Free energy of the spin-½ anisotropic XY ferromagnet in a field on the honeycomb lattice at T = 4

The infinite honeycomb lattice has sites A and B in each cell (x,y). The bonds are A–B, A–B(−1,0), A–B(0,−1) and their translates, where a bare letter means cell 0. Each site has Pauli matrices X, Y, Z, and H is the sum of −2 XᵢXⱼ − YᵢYⱼ over bonds and −3 Zᵢ over sites. Bound f = −T ln tr e^(−H/T) per site.

Bounds are rounded outwards (lower ones down, upper ones up). Gaps and their scale Δ come from the printed numbers, and Δ is rounded up.

Cover the lattice with copies of a tile of N sites. The product of their Gibbs states gives Nf ≤ −T ln tr e^(−H_tile/T) + ⟨cut bonds⟩ (Gibbs–Bogoliubov). For a lower bound, put bonds related by H's symmetries in one class, and divide each coupling in the tile by the share of its class that the tiles keep. H is then the mean of that tiling's symmetric images, and as f is concave in H, Nf is at least the scaled tile's free energy.

The tile 1 = A, 2 = B has these levels.
even number of ↓: on ↑↑, ↓↓, [−6, −1; −1, 6] gives −√37, √37
odd number of ↓: on ↑↓, ↓↑, [0, −3; −3, 0] gives −3, 3
The trace is e^(1.520691) + e^(3/4) + e^(−3/4) + e^(−1.5207) ≈ 7.3833, and the cut bonds average zero, so f ≤ −3.9984. Scaling 1–2 by 3 makes the trace e^(9/4) + e^(1.677) + e^(−1.68) + e^(−9/4) ≈ 15.13, so f ≥ −5.4334.

The tile 1 = B(0,−1), 2 = A, 3 = B, 4 = A(0,1), repeated by (1,0) and (0,2), has these levels.
even number of ↓: the characteristic polynomial has the factor E⁶ − 195E⁴ + 6611E² − 81, and the levels are −12.301, −6.609, −3, −0.111, 0.111, 3, 6.609, 12.301
odd number of ↓: −11.010, −7.899, −4.291, −1.401, 1.401, 4.291, 7.899, 11.010
With them unrounded, the trace is e^(3.08) + e^(2.75) + e^(1.97) + e^(1.65) + e^(1.07) + … ≈ 60.18, so f ≤ −4.0973. Scaling 1–2, 2–3, 3–4 by 2 makes the trace e^(4.07) + e^(3.72) + e^(2.81) + e^(2.46) + e^(3/2) + … ≈ 140.59, so f ≥ −4.9459.

These are the bounds from the most compact tiles found, with times that leave out that search.
N | bonds kept | f ≥ | f ≤ | time
2 | 1 of 3 | −5.4334 | −3.9984 | 0.01 s
4 | 3 of 6 | −4.9459 | −4.0973 | 0.01 s
6 | 6 of 9 | −4.7014 | −4.1989 | 0.02 s
10 | 11 of 15 | −4.6219 | −4.2398 | 0.6 s

Now order the sites by y, then x, then letter. Give each a shield, a few earlier sites, and let h be its bonds to earlier sites plus its field. By strong subadditivity, f is at least the mean over sites of ⟨h⟩ − T[S(site and shield) − S(shield)]. Each term alone is at least −T ln λmax(R), where R is e^(−h/T) traced over the site.
A has the earlier neighbours B(−1,0), B(0,−1), and R has eigenvalues 2.589, 2.871, 3.822, 4.103. Its shield then grows by B(1,−1), B(2,−1), B(3,−1).
B has the earlier neighbour A, and R has eigenvalues 2.878, 3.015. Its shield then grows by B(1,−1), B(−1,0), B(2,−1), B(3,−1).
So −2 ln(4.103 × 3.015) gives f ≥ −5.04. The Markov entropy decomposition instead minimizes that mean over density matrices that agree wherever their images under H's symmetries overlap, with shields grown to k sites. Its gap to the best tiling's f ≤ −4.2398 is given relative to Δ = 1.66, the most that the best lower bound lets f lie below −T ln 2.
k | unknown averages | f ≥ | gap/Δ | time
1 | 12 | −4.6233 | 23% | 0.1 s
2 | 22 | −4.5100 | 16% | 0.09 s
3 | 60 | −4.4516 | 13% | 0.2 s
4 | 392 | −4.4304 | 11% | 1 s
5 | 1695 | −4.4294 | 11% | 15 s

These are some uncertified averages in the density matrices that attain those bounds, with a dash where none of them holds the sites.
average | k = 1 | k = 2 | k = 5
⟨XX⟩ on A, B | 0.486 | 0.450 | 0.371
⟨YY⟩ on A, B | 0.144 | 0.129 | 0.140
⟨Z⟩ on A | 0.454 | 0.467 | 0.487
⟨XX⟩ on B(−1,0), B(0,−1) | 0.722 | 0.422 | 0.188
⟨XX⟩ on A, B(1,−1) | – | 0.719 | 0.142

For comparison, the high-temperature series −T ln 2 − (33/4)T⁻¹ + (355/8)T⁻³ is no bound. It is set beside the bounds on f here.
T | k = 3 ≥ | tiles ≤ | series
16 | −11.597 | −11.535 | −11.595
8 | −6.510 | −6.394 | −6.490
4 | −4.452 | −4.239 | −4.142
2 | −3.884 | −3.521 | 0.036
1 | −3.812 | −3.328 | 35.432